Bottom of the lowest band, from local energies, in a hexagonal lattice with space group P6₃22

A particle in the infinite continuum has H = −∇² + V, where

V = 2.5 C₁ − 2 C₂
C₁ = [sin x − sin y − sin(x − y)] sin z
C₂ = [sin(2x − y) − sin(x − 2y) − sin(x + y)] cos z

The coordinates are the phases bᵢ·r of the cell's reciprocal basis, so ∇² = ∂x² + ∂x∂y + ∂y² + 0.5∂z², with energies in units of ħ²b₁²/2m. Reciprocal vectors G = (h, j, l) have integer entries, and |G|² = h² + hj + j² + 0.5l². Bound the least energy E₀, which is measured from V's mean.

Bounds are rounded outwards (lower ones down, upper ones up). Percentages come from the printed numbers.

Term by term V ≥ −(2.5×3 + 2×3) = −13.5, and subdividing the cell proves V ≥ v = −6.5. To improve on E₀ ≥ −6.5, write H = (∇ + ∇S)†·(∇ + ∇S) + ε, with S real and periodic. Here ε = V + ∇²S − |∇S|² is the local energy of exp(−S). The first term is nonnegative and annihilates exp(−S), so min ε ≤ E₀ ≤ max ε (Barta).

Build S from C₁ and C₂. Each symmetrized wave C below has −∇²C = tC, so its coefficient in ∇Cᵢ·∇Cⱼ is that in CᵢCⱼ times (tᵢ + tⱼ − t)/2.

wave | t | size at most
C₁ | 1.5 | 3
C₂ | 3.5 | 3
C₃ = cos x + cos y + cos(x − y) | 1 | 3
C₄ = cos 2z | 2 | 1
C₅ = cos(2x − y) + cos(x − 2y) + cos(x + y) | 3 | 3
C₆ = [cos x + cos y + cos(x − y)] cos 2z | 3 | 3
C₇ = cos 2x + cos 2y + cos(2x − 2y) | 4 | 3
C₈ = [cos(2x − y) + cos(x − 2y) + cos(x + y)] cos 2z | 5 | 3
C₉ = [cos 2x + cos 2y + cos(2x − 2y)] cos 2z | 6 | 3
C₁₀ = cos 3x + cos 3y + cos(3x − 3y) | 9 | 3
C₁₁ = [cos(3x − 2y) − cos(3x − y) − cos(2x − 3y) + cos(2x + y) + cos(x − 3y) − cos(x + 2y)] sin 2z | 9 | 6
C₁₂ = [cos 3x + cos 3y + cos(3x − 3y)] cos 2z | 11 | 3
C₁₃ = cos(4x − 2y) + cos(2x − 4y) + cos(2x + 2y) | 12 | 3
C₁₄ = [cos(4x − 2y) + cos(2x − 4y) + cos(2x + 2y)] cos 2z | 14 | 3

C₁² = 3/4 − (1/2) C₃ − (3/4) C₄ + (1/2) C₅ + (1/2) C₆ − (1/4) C₇ − (1/2) C₈ + (1/4) C₉, so |∇C₁|² = 9/8 − (1/2) C₃ − (3/8) C₄ + (1/8) C₇ + (1/2) C₈ − (3/8) C₉
C₁C₂ = (1/4) C₁₁, so ∇C₁·∇C₂ = −(1/2) C₁₁
C₂² = 3/4 + (3/4) C₄ − (1/2) C₅ − (1/2) C₈ + (1/2) C₁₀ + (1/2) C₁₂ − (1/4) C₁₃ − (1/4) C₁₄, so |∇C₂|² = 21/8 + (15/8) C₄ − C₅ − (1/2) C₈ − (1/2) C₁₀ − C₁₂ + (5/8) C₁₃ + (7/8) C₁₄

For S = s₁C₁ + s₂C₂, ε has mean −1.125 s₁² − 2.625 s₂², and its terms include C₁ times 2.5 − 1.5 s₁ and C₂ times −2 − 3.5 s₂.

The coefficients 5/3 and −4/7 would make ∇²S cancel V. Tuned for a term-by-term estimate, S = 0.29 C₁ − 0.29 C₂ gives
ε = −0.315375 + 2.065 C₁ − 0.985 C₂ + 0.04205 C₃ − 0.12615 C₄ + 0.0841 C₅ − 0.0105125 C₇ + 0.0315375 C₉ + 0.04205 C₁₀ − 0.0841 C₁₁ + 0.0841 C₁₂ − 0.0525625 C₁₃ − 0.0735875 C₁₄.
The waves add up to at most 11.043 in size, so E₀ ≥ −11.36, which is no better than v.

Tuned for the true minimum, S = 0.77 C₁ − 0.22 C₂ gives
ε = −0.7940625 + 1.345 C₁ − 1.23 C₂ + 0.29645 C₃ + 0.1315875 C₄ + 0.0484 C₅ − 0.0741125 C₇ − 0.27225 C₈ + 0.2223375 C₉ + 0.0242 C₁₀ − 0.1694 C₁₁ + 0.0484 C₁₂ − 0.03025 C₁₃ − 0.04235 C₁₄.
Subdivision proves −3.62 ≤ ε ≤ 3.5 everywhere.

Since min ε is concave in S, it can be maximized numerically, and then proved by subdivision. The listed waves join S in order of their terms' sizes in the last ε above. The shortfall is measured from the upper end of −3.0313 ≤ E₀ ≤ −3.0312, which Ritz's method and a Schur complement give in 545 fully symmetric functions (the ground state is positive, so it has that symmetry).

waves in S | rounded coefficients of C₁, C₂ | E₀ ≥ | relative shortfall | time
C₁ and C₂ | 0.78, −0.21 | −3.617 | 19% | 0.2 s
+ C₃, C₁₁ | 0.74, −0.22 | −3.510 | 16% | 2.3 s
+ C₇, C₈, C₉ | 1.0, −0.29 | −3.247 | 7.1% | 0.5 s
+ C₄, C₅, C₆, C₁₀, C₁₂, C₁₃, C₁₄ | 1.0, −0.28 | −3.119 | 2.9% | 0.7 s

Add one wave to C₁ and C₂ and optimize again, for six of the twelve others. C₃ with a rounded coefficient of 0.24 gives E₀ ≥ −3.512 (removing 18% of the shortfall), C₅ with 0.011 gives −3.582 (6.0%), C₇ with −0.010 gives −3.531 (15%), C₈ with −0.037 gives −3.584 (5.6%) and C₉ with 0.038 gives −3.338 (48%). C₁₁ removes little or nothing.

Second-order perturbation theory gives −2.5²×(3/4)/1.5 − 2²×(3/4)/3.5 ≈ −3.982, which is provably too low, by about 31% of |E₀|.